Foreseeing from small pieces where a 2-RDM bound needs help: 8 electrons in 7 orbitals of dimethylamine with its C3–H10 bond stretched to 1.90 Å

Dimethylamine (C₂H₇N, SMILES CNC, with its heavy atoms numbered from the left), with its C3–H10 bond stretched from 1.09 to 1.90 Å. Bond lengths in Å: C1–N 1.45; C3–H9 1.10. We keep 8 electrons in 7 localized RHF/cc-pVDZ orbitals, and freeze the other 18. Filled in the mean field: 1 = σ(C1–N), 2 = σ(C3–H9), 3 = sp(N), 4 = σ(C3–H10). Empty: 5 = σ*(C3–H10), 6 = σ*(C3–H9), 7 = σ*(C1–N).

H = Σ h_pq E_pq + ½ Σ (pq|rs)(E_pq E_rs − δ_qr E_ps), where E_pq = a_p†a_q + b_p†b_q, and a and b annihilate up and down electrons. Our bounds are for this finite model, defined by these rounded integrals, with h_pq = h_qp, (pq|rs) = (qp|rs) = (rs|pq) and all others zero. Repulsion integrals under 12 were replaced by their mean field. All energies are in millihartree.
h11 = −3503, h22 = −3063, h33 = −3172, h44 = −2397, h55 = −2350, h66 = −2193, h77 = −2391, h12 = −12, h13 = −126, h14 = 67, h15 = −45, h17 = 406, h23 = 54, h24 = −71, h25 = −48, h26 = −246, h34 = −27, h35 = 48, h36 = −69, h37 = 58, h45 = −403, h46 = −44, h47 = −24, h56 = 22, h57 = 36, h67 = 24
(11|11) = 750, (11|22) = 252, (11|33) = 525, (11|44) = 204, (11|55) = 236, (11|66) = 254, (11|77) = 667, (22|22) = 706, (22|33) = 254, (22|44) = 330, (22|55) = 388, (22|66) = 634, (22|77) = 236, (33|33) = 709, (33|44) = 233, (33|55) = 261, (33|66) = 265, (33|77) = 500, (44|44) = 477, (44|55) = 473, (44|66) = 326, (44|77) = 197, (55|55) = 516, (55|66) = 387, (55|77) = 224, (66|66) = 623, (66|77) = 239, (77|77) = 654
(13|13) = 38, (17|17) = 165, (24|24) = 16, (25|25) = 24, (26|26) = 152, (37|37) = 29, (45|45) = 157, (46|46) = 13, (56|56) = 21
(11|13) = 16, (11|15) = 51, (11|17) = −55, (11|26) = 27, (11|35) = −19, (11|36) = 33, (11|37) = −29, (11|45) = 52, (11|47) = 20, (11|56) = −17, (11|57) = −21, (22|13) = −13, (22|14) = −14, (22|15) = −13, (22|17) = −24, (22|36) = −29, (22|45) = 119, (22|46) = 30, (33|13) = 39, (33|15) = 26, (33|17) = −137, (33|26) = 37, (33|35) = −39, (33|36) = 50, (33|37) = −12, (33|45) = 51, (33|56) = −19, (33|57) = −26, (44|15) = −22, (44|17) = −28, (44|24) = 23, (44|25) = 24, (44|26) = 59, (44|35) = 14, (44|45) = −21, (44|47) = −16, (55|15) = −24, (55|17) = −33, (55|24) = 19, (55|25) = 19, (55|26) = 88, (55|35) = 16, (55|45) = 21, (55|47) = −14, (66|14) = −14, (66|15) = −13, (66|17) = −27, (66|36) = −28, (66|45) = 119, (66|46) = 25, (77|13) = 12, (77|15) = 44, (77|17) = −22, (77|26) = 24, (77|35) = −20, (77|36) = 32, (77|37) = −23, (77|45) = 46, (77|47) = 20, (77|56) = −15, (77|57) = −18
(13|17) = −12, (13|37) = −26, (14|45) = −13, (17|36) = −14, (17|57) = 20, (23|26) = −12, (24|25) = 18, (24|26) = 16, (24|56) = 13, (25|56) = 18, (26|45) = 43, (45|57) = −13, (46|56) = 14

We want to raise a lower bound on the energy E of the lowest singlet. In a large molecule, trying every condition would be too slow. Can small pieces of it, as in the method of increments, tell us which to add? The variational 2-RDM (two-electron reduced density matrix) lower bound, or bootstrap, is a semidefinite program. Its unknowns are the one- and two-body moments (expectation values), and it minimizes ⟨H⟩ under conditions that the true state meets. The moments that it finds, the minimizer, need not be those of any state. They can be taken real, and averaged over spin rotations. We start with the sum rules ⟨N⟩ = 8, ⟨E_pq N⟩ = 8⟨E_pq⟩ and ⟨S²⟩ = 0, and with ⟨O†O⟩ ≥ 0 for every O that removes two electrons (the P condition), adds two (Q) or moves one (G). At each step we try several further conditions, and keep the cheapest that gains at least nine tenths as much as the best.

For orbital 1, say, α1 = a1†a1, β1 = b1†b1, α1′ = 1 − α1, n1 = E11, and m1 = 2 − n1. A configuration lists the number of electrons in each orbital. The upper bound comes from a trial state, here the lowest singlet eigenvector, at −14616.068. Its main configurations, with their weights rounded down, are 2222000 92.0%, 2220200 5.9%, 2022020 0.69%, 0222002 0.65%, 2121110 0.18%, 2221100 0.08%. Numbers are computed in floating point unless they are called proved. Proved bounds are rounded outwards. Unproved energies and gains can be off by 1 in their last digit, as we round them so that they add up. Working uses the printed numbers, an expectation value given without working uses the unrounded moments, and a 0 may be a small number rounded.

We group each empty orbital with the filled one with which it has the largest exchange integral (pq|pq), which gives {1,7}, {2,6}, {3} and {4,5}. A piece is a few of these groups, with the other orbitals frozen at their mean-field occupations. P, Q and G are exact for two electrons or two holes, so the error starts with pairs of groups. We compare them with the lowest singlet of each such piece that has two to four empty orbitals.
piece | filled orbitals | largest integral that excites both | gap
{1,2,6,7} | σ(C1–N) and σ(C3–H9) | none | 0.001
{1,4,5,7} | σ(C1–N) and σ(C3–H10) | none | 0.146
{2,4,5,6} | σ(C3–H9) and σ(C3–H10) | (26|45) = 43 | 1.017
If these errors simply added, the whole bound's would be 1.164.

Step 1. P, Q and G give −14617.865, which leaves a gap of 1.797. We show a few of the moments, rounded, in units of 10⁻⁴. We mostly pick ones that differ a lot from the trial state's, or that a test below depends on.
moment | meaning | trial state | minimizer
m2m4 | holes in σ(C3–H9) times holes in σ(C3–H10) | 44 | 114
m2n5 | holes in σ(C3–H9) times electrons in σ*(C3–H10) | 52 | 130
m2n6 | holes in σ(C3–H9) times electrons in σ*(C3–H9) | 324 | 354
m4n7 | holes in σ(C3–H10) times electrons in σ*(C1–N) | 26 | 250
n5n7 | electrons in σ*(C3–H10) times electrons in σ*(C1–N) | 23 | 254
E42² | a pair from σ(C3–H9) to σ(C3–H10) | 66 | 156
E52E64 | electrons from σ(C3–H9) to σ*(C3–H10) and from σ(C3–H10) to σ*(C3–H9) | 294 | 55
Against the trial state, the minimizer changes the terms of H that move no electrons by +2.81. Among the others, it saves most on moving two electrons from σ(C3–H9) and σ(C3–H10) to σ*(C3–H10) and σ*(C3–H9) (−0.92), then a pair from σ(C3–H9) to σ*(C3–H10) (−0.69), then a pair from σ(C3–H9) to σ*(C3–H9) (−0.52).
With K = n5 + n6 + n7 electrons excited, ⟨K(K − 1)⟩/⟨K⟩ would be 1 for double excitations alone. It is 1.05 in the trial state and 1.45 in the minimizer, whose excitations come in larger bunches.

To find the numbered tests, we scan thousands of simple inequalities at the minimizer, and pick a few that it breaks, favouring short ones with a large estimated gain.

Erdahl's T2 condition is ⟨O†O + OO†⟩ ≥ 0 for any sum O of products of a creator followed by two annihilators. The three-body terms cancel.
(1) This tests the amplitude for moving a pair from σ(C3–H9) to σ(C3–H10) with the T2 operators u = a4†a2a6, v = b4†a2b6 and w = b2†b4a6, writing (u,v) for ⟨u†v + vu†⟩.
(u,u) = ⟨α2α4′α6 + α2′α4α6′⟩ = ⟨α2′ − α2′α4′ − α2′α6 + α4′α6⟩ = 96 − 25 − 93 + 16 = −6, which is already impossible
(v,v) = ⟨α2β4′β6 + α2′β4β6′⟩ = ⟨α2′ − α2′β4′ − α2′β6 + β4′β6⟩ = 96 − 32 − 84 + 16 = −4, which is already impossible
(w,w) = ⟨β2′β4α6 + β2β4′α6′⟩ = ⟨β4′ − β2′β4′ + β2′α6 − β4′α6⟩ = 640 − 25 + 84 − 22 = 677
(u,v) = ⟨a4†b6†b4a6⟩ = −6
(u,w) = ⟨a4†b4†b2a2⟩ = 78
(v,w) = 0
For O = 9u + 3v − w, (O,O) = 81(−6) + 9(−4) + 677 + 54(−6) − 18(78) − 6(0) = −1573, which is impossible. The trial state gives 457.

(2) X = α5 + α6 − α2′ takes integer values, so X(X − 1) ≥ 0.
⟨½X(X − 1)⟩ = ⟨α2′ − α2′α5 − α2′α6 + α5α6⟩ = 96 − 30 − 93 + 17 = −10, which is impossible. The trial state gives 0.1.

T1 is like T2, but for products of three annihilators. Braces limit O to some orbitals. Doublet or quartet limits O to that spin. We can ask that a few orbitals have a positive reduced density matrix, with only the electron numbers and spins that the other orbitals can complete. Its higher moments are new unknowns, shared with any other condition on those orbitals.
A condition's cost is its number of Lagrange multipliers: one for an equation or inequality, and r(r + 1)/2 for each spin block with r rows, which makes 3724 for P, Q and G. Its gain is the rise in the bound when we add it and solve again. Its gain in its piece is defined in the same way, for the piece made of its own orbitals, with the conditions kept so far that lie there.
condition | cost | gain in its piece | gain
T1 on {1,4,5,7} | 220 | 0.108 | 0.148
quartet T2 on {1,2,6,7} | 300 | 0.000 | 0.017
quartet T2 on {1,4,5,7} | 300 | 0.108 | 0.218
quartet T2 on {2,4,5,6} | 300 | 0.921 | 0.695
density matrix of {1,2,6,7} | 902 | 0.001 | 0.041
density matrix of {2,4,5,6} | 902 | 1.017 | 0.904
We keep the density matrix of {2,4,5,6}, and the gap falls to 0.893.

Step 2.
moment | meaning | trial state | minimizer
m4n7 | holes in σ(C3–H10) times electrons in σ*(C1–N) | 26 | 243
n5n7 | electrons in σ*(C3–H10) times electrons in σ*(C1–N) | 23 | 230
E71² | a pair from σ(C1–N) to σ*(C1–N) | −1673 | −1698
E54E41 | electrons from σ(C3–H10) to σ*(C3–H10) and from σ(C1–N) to σ(C3–H10) | 2 | 26
E71E63 | electrons from σ(C1–N) to σ*(C1–N) and from sp(N) to σ*(C3–H9) | 261 | 395
⟨K(K − 1)⟩/⟨K⟩ is 1.39, against 1.05 in the trial state.

The negative eigenvalues of the whole T1 matrix, over spin orbitals, add up to −632 in those units, with most weight on products of the orbitals 447 (10%), 155 (8%), 457 (8%) and 126 (7%). Those of T2 add up to −3144, led by 5†47 (7%), 4†15 (7%), 4†45 (4%) and 5†45 (4%).

(3) This tests the amplitude for moving an electron from σ(C1–N) to σ*(C3–H10) with the T2 operators u = b5†a1a7, v = b1†a1a7 and w = b4†a4a7.
(u,u) = ⟨α1β5′α7 + α1′β5α7′⟩ = ⟨α7 + α1′β5 − α1′α7 − β5α7⟩ = 82 + 52 − 76 − 57 = 1
(v,v) = ⟨α1β1′α7 + α1′β1α7′⟩ = ⟨α1′ − α1′β1′ − α1′α7 + β1′α7⟩ = 78 − 73 − 76 + 74 = 3
(w,w) = ⟨α4β4′α7 + α4′β4α7′⟩ = ⟨α4′ − α4′β4′ − α4′α7 + β4′α7⟩ = 636 − 618 − 62 + 60 = 16
(u,v) = ⟨b5†b1α1′ − b5†b1α7⟩ = 1 − (−4) = 5
(u,w) = ⟨−a4†b5†b4a1⟩ = −13
(v,w) = ⟨−a1†b4†b1a4⟩ = 1
For O = 2u − v + w, (O,O) = 4(1) + 3 + 16 − 4(5) + 4(−13) − 2(1) = −51, which is impossible. The trial state gives 28.4.

T2′ extends T2 by letting each of its two squares add its own single annihilators, on any of the same orbitals, to O.
condition | cost | gain in its piece | gain
T1 on {2,4,5,6} | 220 | 0.000 | 0.000
quartet T2 on {1,2,6,7} | 300 | 0.000 | 0.005
quartet T2 on {2,4,5,6} | 300 | 0.000 | 0.000
T1 on {2,3,4,5,6} | 875 | 0.006 | 0.051
density matrix of {1,2,6,7} | 902 | 0.001 | 0.051
density matrix of {1,4,5,7} | 902 | 0.146 | 0.353
quartet T2 on {2,3,4,5,6} | 1275 | 0.006 | 0.079
T2′ on {1,4,5,7} | 2928 | 0.146 | 0.274
The last addition has cut the gain of quartet T2 on {2,4,5,6} from 0.695 to 0.000. We keep the density matrix of {1,4,5,7}, and the gap falls to 0.540.

Step 3.
moment | meaning | trial state | minimizer
m1n7 | holes in σ(C1–N) times electrons in σ*(C1–N) | 286 | 292
m2n7 | holes in σ(C3–H9) times electrons in σ*(C1–N) | 3 | 56
n6n7 | electrons in σ*(C3–H9) times electrons in σ*(C1–N) | 4 | 59
E73² | a pair from sp(N) to σ*(C1–N) | −336 | −415
E71E63 | electrons from σ(C1–N) to σ*(C1–N) and from sp(N) to σ*(C3–H9) | 261 | 387

(4) This tests the amplitude for moving an electron from σ*(C3–H10) to σ*(C1–N) with the T2 operators u = a6†a1a7, v = a6†a3a7 and w = a6†a1a5.
(u,u) = ⟨α1α6′α7 + α1′α6α7′⟩ = ⟨α7 + α1′α6 − α1′α7 − α6α7⟩ = 80 + 10 − 74 − 15 = 1
(v,v) = ⟨α3α6′α7 + α3′α6α7′⟩ = ⟨α7 + α3′α6 − α3′α7 − α6α7⟩ = 80 + 6 − 7 − 15 = 64
(w,w) = ⟨α1α5α6′ + α1′α5′α6⟩ = ⟨α5 − α1′α5 + α1′α6 − α5α6⟩ = 641 − 9 + 10 − 11 = 631
(u,v) = ⟨−a3†a1α6 + a3†a1α7⟩ = −(−3) + 7 = 10
(u,w) = ⟨a7†a5 − a7†a5α1′ − a7†a5α6⟩ = 35 − 2 − 2 = 31
(v,w) = ⟨a3†a7†a5a1⟩ = 0
For O = 20u − 3v − w, (O,O) = 400(1) + 9(64) + 631 − 120(10) − 40(31) + 6(0) = −833, which is impossible. The trial state gives 1335.

From here on, if no candidate gains much, we also try T2′ on one or two pieces of three groups, which we pick by an estimate on the whole molecule.
condition | cost | gain in its piece | gain
T1 on {1,2,6,7} | 220 | 0.000 | 0.000
quartet T2 on {1,4,5,7} | 300 | 0.000 | 0.000
quartet T2 on {1,3,4,5,7} | 1275 | 0.006 | 0.033
quartet T2 on {2,3,4,5,6} | 1275 | 0.006 | 0.087
T2′ on {1,4,5,7} | 2928 | 0.000 | 0.000
T2′ on {2,4,5,6} | 2928 | 0.000 | 0.000
We keep quartet T2 on {2,3,4,5,6}, and the gap falls to 0.453.

Step 4.
moment | meaning | trial state | minimizer
m2n6 | holes in σ(C3–H9) times electrons in σ*(C3–H9) | 324 | 327
m2n7 | holes in σ(C3–H9) times electrons in σ*(C1–N) | 3 | 53
n6n7 | electrons in σ*(C3–H9) times electrons in σ*(C1–N) | 4 | 57
E73² | a pair from sp(N) to σ*(C1–N) | −336 | −408
E71E63 | electrons from σ(C1–N) to σ*(C1–N) and from sp(N) to σ*(C3–H9) | 261 | 354
Against the trial state, the minimizer changes the terms of H that move no electrons by +1.06. Among the others, it saves most on moving two electrons from σ(C1–N) and sp(N) to σ*(C3–H9) and σ*(C1–N) (−0.26), then a pair from sp(N) to σ*(C1–N) (−0.21), then two electrons from σ(C3–H9) and σ(C3–H10) to σ*(C3–H10) and σ*(C3–H9) (−0.13).

The negative eigenvalues of T1 add up to −249, led by 127 (13%), 126 (10%), 456 (9%) and 256 (8%). Those of T2 add up to −1050, led by 6†17 (4%), 7†26 (3%), 5†26 (3%) and 2†36 (3%).

(5) This tests the amplitude for moving an electron from σ*(C3–H10) to σ*(C3–H9) with the T2 operators u = b7†a2a6, v = b1†a2a3 and w = b7†a2a5.
(u,u) = ⟨α2α6β7′ + α2′α6′β7⟩ = ⟨α6 − α2′α6 + α2′β7 − α6β7⟩ = 89 − 87 + 13 − 14 = 1
(v,v) = ⟨β1′α2α3 + β1α2′α3′⟩ = ⟨β1′ − β1′α2′ − β1′α3′ + α2′α3′⟩ = 75 − 9 − 2 + 4 = 68
(w,w) = ⟨α2α5β7′ + α2′α5′β7⟩ = ⟨α5 − α2′α5 + α2′β7 − α5β7⟩ = 640 − 14 + 13 − 12 = 627
(u,v) = ⟨−a3†b7†b1a6⟩ = 8
(u,w) = ⟨a6†a5 − a6†a5α2′ − a6†a5β7⟩ = 28 − 0 − (−5) = 33
(v,w) = ⟨−a3†b7†b1a5⟩ = 0
For O = 19u − 2v − w, (O,O) = 361(1) + 4(68) + 627 − 76(8) − 38(33) + 4(0) = −602, which is impossible. The trial state gives 298.

condition | cost | gain in its piece | gain
T1 on {1,2,6,7} | 220 | 0.000 | 0.000
T1 on {2,4,5,6} | 220 | 0.000 | 0.000
T1 on {1,3,4,5,7} | 875 | 0.005 | 0.054
quartet T2 on {1,3,4,5,7} | 1275 | 0.006 | 0.017
T1 on {1,2,4,5,6,7} | 2695 | 0.023 | 0.061
T2′ on {1,2,3,6,7} | 10455 | 0.045 | 0.078
We keep T2′ on {1,2,3,6,7}, and the gap falls to 0.375.

Step 5.
moment | meaning | trial state | minimizer
m2n7 | holes in σ(C3–H9) times electrons in σ*(C1–N) | 3 | 19
n5n7 | electrons in σ*(C3–H10) times electrons in σ*(C1–N) | 23 | 39
n6n7 | electrons in σ*(C3–H9) times electrons in σ*(C1–N) | 4 | 22
E54² | a pair from σ(C3–H10) to σ*(C3–H10) | −4770 | −4780
E71E63 | electrons from σ(C1–N) to σ*(C1–N) and from sp(N) to σ*(C3–H9) | 261 | 324

condition | cost | gain in its piece | gain
T1 on {2,4,5,6} | 220 | 0.000 | 0.000
quartet T2 on {1,4,5,7} | 300 | 0.000 | 0.000
T1 on {1,2,3,6,7} | 875 | 0.000 | 0.000
T1 on {1,3,4,5,7} | 875 | 0.005 | 0.045
T1 on {2,3,4,5,6} | 875 | 0.000 | 0.006
T1 on {1,2,4,5,6,7} | 2695 | 0.023 | 0.040
T2′ on {1,2,6,7} | 2928 | 0.001 | 0.000
quartet T2 on {1,2,4,5,6,7} | 4095 | 0.021 | 0.040
T2′ on {1,3,4,5,7} | 10455 | 0.008 | 0.077
T2′ on {1,2,4,5,6,7} | 30201 | 0.078 | 0.145
We keep T2′ on {1,2,4,5,6,7}, and the gap falls to 0.230.

At five of the five steps, a condition with the largest gain in its piece also gained most in the whole. But at two of those steps it shared that largest gain with one that did worse in the whole. These five additions cost 43735. Leaving out each addition in turn would lose 0.022, 0.008, 0.027, 0.012 and 0.145. For comparison, P, Q and G would leave 0.411 with all of T1 at a cost of 6958, or 0.021 with all of T2′ at a cost of 74781.

For the conditions that we kept, the Lagrange multipliers write H as a constant plus terms with nonnegative expectation values (a sum-of-squares certificate, too long to print). Rounding them and the trial state, checking in exact arithmetic and rounding the result outwards proves −14616.298 ≤ E ≤ −14616.067.
Evaluating the certificate in the trial state shows where the remaining gap is, rounded so as to add up: 0.015 in P, 0.008 in Q, 0.064 in G, 0.011 in the density matrix of {2,4,5,6}, 0.007 in the density matrix of {1,4,5,7}, 0.025 in quartet T2 on {2,3,4,5,6}, 0.028 in T2′ on {1,2,3,6,7} and 0.072 in T2′ on {1,2,4,5,6,7}.